Is there a gap in a qubit chain with the moves 010 ↔ 100 and 011 ↔ 101?

Each site of an infinite chain has the states |0⟩, |1⟩, and H = Σhᵢ, where hᵢ acts on 3 consecutive sites as P₁ + P₂, with orthogonal projectors on
P₁: |010⟩ − 2|100⟩
P₂: 2|011⟩ − |101⟩
Bound Δ, the infimum of the positive spectrum over all finite defects and domain walls between zero-energy states.

All bounds are rounded outwards (lower ones down, upper ones up). The percentage width comes from the printed bounds, as does the percentage after “at least”, which is rounded down.

The moves conserve the count N(1). Up to period 3, the repeating patterns on which no term acts are 0 and 1.

Upper bounds. H maps a finite defect in such patterns only to other shapes and positions of it, and any positive level among these is at least Δ (z is the Bloch phase per step, tried at ±1). A search of hundreds of defects for low levels gave this example:
- …000 1 000… only hops, in steps of 1. On it 5H = 5 − 2z − 2z⁻¹. At z = 1 this is 1/5.

On 4 sites, h₁+h₂ splits the strings on which it acts into connected classes:
0010 0100 1000 (and 1 more with this spectrum): [[1,−2,0], [−2,5,−2], [0,−2,4]]/5, eigenvalues 0, 3/5, 7/5
0011 0101 1001 (and 1 more with this spectrum): [[4,−2,0], [−2,2,−2], [0,−2,4]]/5, eigenvalues 0, 4/5, 6/5

On 5 sites, h₁+h₂+h₃ has these classes:
00010 00100 01000 10000 (and 1 more with this spectrum): [[1,−2,0,0], [−2,5,−2,0], [0,−2,5,−2], [0,0,−2,4]]/5, characteristic polynomial x(x − 1)(25x² − 50x + 17), eigenvalues 0, (5 − 2√2)/5, 1, (5 + 2√2)/5
00011 00101 01001 10001 (and 1 more with this spectrum): [[4,−2,0,0], [−2,2,−2,0], [0,−2,5,−2], [0,0,−2,4]]/5, characteristic polynomial x(x − 1)(5x² − 10x + 4), eigenvalues 0, (5 − √5)/5, 1, (5 + √5)/5
00110 01010 01100 10010 10100 11000 (and 1 more with this spectrum): [[4,−2,0,0,0,0], [−2,3,−2,−2,0,0], [0,−2,8,0,−2,0], [0,−2,0,5,−2,0], [0,0,−2,−2,6,−2], [0,0,0,0,−2,4]]/5, characteristic polynomial (5x − 6)(3125x⁵ − 15000x⁴ + 24875x³ − 16900x² + 4080x − 96), eigenvalues 0.0263, 0.484, 0.859, 6/5, …

Lower bounds. Let εₘ be the least nonzero level of m consecutive terms with open ends. Terms more than 2 apart commute, so their products are ≥ 0, and ‖h‖ ≤ 1. Squaring the block and adding its translates, as Knabe did, then gives Δ ≥ (mεₘ − 2²)/(m − 2), which no length below makes positive. More flexibly, a semidefinite program makes Σᵢⱼhᵢhⱼ/(m − |i − j|) − γΣhᵢ/m + Y⊗1 − 1⊗Y ≥ 0 on the block, where Y acts on the excited states of m − 1 terms, within each class of strings that they connect. Over all translates Y cancels and only distant products are missing, so H² ≥ γH and Δ ≥ γ.
m | largest matrix | εₘ ≥ | in the class of | unknowns in Y | γ | seconds
3 | 6 | 0.0262 | 00110 | 12 | fails (≈ −0.97) | 0.02
4 | 10 | 0.0284 | 000110 | 66 | 0.122 | 0.06
5 | 20 | 0.0284 | 0000110 | 260 | 0.1942 | 0.09
6 | 35 | 0.0283 | 00000110 | 960 | 0.199999 | 0.5
7 | 70 | 0.0283 | 000000110 | – | not run | 0.04
8 | 126 | 0.0282 | 0000000110 | – | not run | 0.09
9 | 252 | 0.0282 | 00000000110 | – | not run | 0.3

What mattered at m = 6. Each version of that inequality is limited by a worst block state (uncertified), whose products at distance 0, 1, … add up to about the best γ, in units of its energy. With Y = 0 it has <1, 1, 6, 46, 6, 41% of its energy on successive terms (averaged over degenerate states), whereas Y forces equal shares.
version | % of its energy in the leading parts of h | products by distance | γ
Y = 0 | P₁: 50, P₂: 50 | 1.000, −0.056, −1.391, 0.006, 0.001, ≈0 | none
no products beyond distance 2 | P₁: 50, P₂: 50 | 1.000, −0.098, −0.777 | 0.125
full | P₁: 50, P₂: 50 | 1.000, −0.800, ≈0, ≈0, ≈0, ≈0 | 0.199999

So 0.199999 ≤ Δ ≤ 1/5, a width of under 0.001% of the upper bound. The level ε₉ ≤ 0.0283, with ≈0, ≈0, ≈0, <1, 1, 6, 46, 6, 41% of its energy on successive terms (averaged over its degenerate states), lies at least 85% below Δ: the ends put it inside the bulk gap.